The two lowest S° levels of four bosons on a centre of charge 10, by Lehmann's method

Four identical spinless bosons of unit mass and charge −1 move around a fixed charge Z = 10. In the continuum and in atomic units, H = Σᵢ(pᵢ²/2 − 10/rᵢ) + Σᵢ<ⱼ 1/rᵢⱼ. The sector S° has L = 0 and odd parity, with multiplets at E₁ ≤ E₂ ≤ …. Enclose E₁ and E₂.

Bounds and ranges are rounded outwards (lower ends down, upper ends up), with c and η rounded up. Gaps and the last table's ranges come from the printed numbers.

For a large nuclear charge Z, first-order perturbation theory gives:
order as Z → ∞ | configuration | energy | at Z = 10
1 | 93.3% 1s2p3p4p and 6.7% 1s2p3d4d | −(205/288)Z² + 0.6080Z | −65.10
2 | 93.3% 1s2p3d4d and 6.7% 1s2p3p4p | −(205/288)Z² + 0.6335Z | −64.85
3 | 95.5% 1s2p3p5p and 4.5% 1s2p3d5d | −(1261/1800)Z² + 0.5582Z | −64.47

Lehmann's method needs a proved count of the S° levels below some ρ. Bazley's inequality 1/r₁₂ ≥ P(P r₁₂ P)⁻¹P gives solvable Hamiltonians below H, where P projects on pairs from a set of hydrogenic and compact Slater-type orbitals. All omitted orbitals of each l are lowered to the first of them (marked ≥) and feel no repulsion, so the lowest state that uses one is infinitely degenerate, and caps every bound.
orbitals | states | cap (core + omitted orbitals) | E₁ ≥ | E₂ ≥ | E₃ ≥
no repulsion | – | – | −71.181 | −71.181 | −70.056
1s, 2p–5p, 3d–5d | 112 | P° + ≥4f, ≥4f at −66.662 | −66.662 | −66.662 | −66.662
1s, 2p–6p, 3d–6d, 4f | 490 | Pᵉ + ≥7p at −65.341 | −66.137 | −65.838 | −65.437
1s, 2p–6p, 3d–6d, 4f + 2 compact | 760 | Pᵉ + ≥7p at −65.082 | −65.861 | −65.651 | −65.173
1s, 2p–6p, 3d–6d, 4f + 5 compact | 1620 | Pᵉ + ≥7p at −64.952 | −65.711 | −65.528 | −65.032
1s, 2p–6p, 3d–6d, 4f + 9 compact | 3908 | Pᵉ + ≥7p at −64.918 | −65.669 | −65.473 | −64.992
1s, 2p–6p, 3d–6d, 4f + 25 compact | 38861 | Pᵉ + ≥7p at −64.883 | −65.626 | −65.422 | −64.951

From above, 500 Gaussians exp(−Σ aᵢⱼ rᵢ·rⱼ) times u·(v × w), with u, v and w linear in the rᵢ, projected on S°, give E₁ ≤ −65.5927 and E₂ ≤ −65.3908. E₁ and E₂ are at least 0.17 apart; E₂ and E₃ are at least 0.43 apart. So exactly two levels lie below ρ = −64.951.

If (H − x)(H − ρ)/(H + c) is negative on a j-dimensional trial space, with H + c > 0, at least j levels lie between x and ρ. For normalized Ritz vectors ψᵢ with values Uᵢ, the inverse is needed only on Rᵢ = (H − Uᵢ)ψᵢ, and only from above (Goerisch). Split H into kinetic and potential energy, T + V. In this sector H ≥ −65.626, so a dilation gives 0.91T + V ≥ −65.626/0.91. Hence H + c ≥ 0.09(T + 40) for c = 75.8 ≥ 0.09 × 40 + 65.626/0.91. Heat kernels then give a matrix η ≥ ⟨Rᵢ,(T + 40)⁻¹Rⱼ⟩. As (ρ + c)/0.09 ≤ 121, level i loses about 121ηᵢᵢ/(ρ − Uᵢ) while that is well below the spacings. Otherwise a higher vector's loss can drag down the levels beneath it. The proved bounds solve the whole 2×2 problem, in ball arithmetic.
15 Gaussians (3.5 s): U = −65.500, −64.790. The last isn't below ρ, so this count gives no lower bound.
50 Gaussians (19 s):
  U₁ = −65.579, ‖R₁‖² = 391, η₁₁ = 0.00928, proved E₁ ≥ −69.28
  U₂ = −65.359, ‖R₂‖² = 560, η₂₂ = 0.0208, proved E₂ ≥ −67.01
180 Gaussians (170 s):
  U₁ = −65.591, ‖R₁‖² = 89.8, η₁₁ = 9.53×10⁻⁴, proved E₁ ≥ −65.852
  U₂ = −65.389, ‖R₂‖² = 112, η₂₂ = 0.00168, proved E₂ ≥ −65.746
500 Gaussians (1200 s):
  U₁ = −65.5927, ‖R₁‖² = 47.6, loss ≈ 121 × 1.09×10⁻⁴/0.642 = 0.021, proved E₁ ≥ −65.6134
  U₂ = −65.3908, ‖R₂‖² = 47.2, loss ≈ 121 × 2.19×10⁻⁴/0.440 = 0.060, proved E₂ ≥ −65.4501

Lower bounds with 500 Gaussians, and gaps relative to binding energies of about 1.76 and 1.56:
method | E₁ | E₂
comparison Hamiltonian | −65.626 (1.9%) | −65.422 (2.0%)
Lehmann without the weight 1/(H + c) | −173 (6100%) | −139.8 (4800%)
one vector, ρ = the next comparison level | −65.6637 (4.0%) | −65.4504 (3.8%)
one vector, ρ = the bound just proved for the level above | −65.6772 (4.8%) | −65.4504 (3.8%)
both vectors together | −65.6134 (1.2%) | −65.4501 (3.8%)
For E₁, moving ρ from −65.422 to −64.951 by including the higher vector narrows the gap by a factor of 3.4.

Only a core of unnatural parity couples with a free boson to S°. The S° continuum starts at the lowest Pᵉ level of three bosons, which a separate calculation puts in [−63.831, −63.830]. The best enclosures follow, with each binding energy also written as 24.5/ν². The last two columns are the trial states', and uncertified.
i | Eᵢ | Eᵢ − E₁ | binding | ν | ⟨Σrᵢ⟩ | repulsion
1 | [−65.6134, −65.5927] | 0 | [1.761, 1.784] | [3.705, 3.730] | 5.09 | 5.098
2 | [−65.422, −65.3908] | [0.170, 0.223] | [1.559, 1.592] | [3.922, 3.965] | 4.80 | 5.245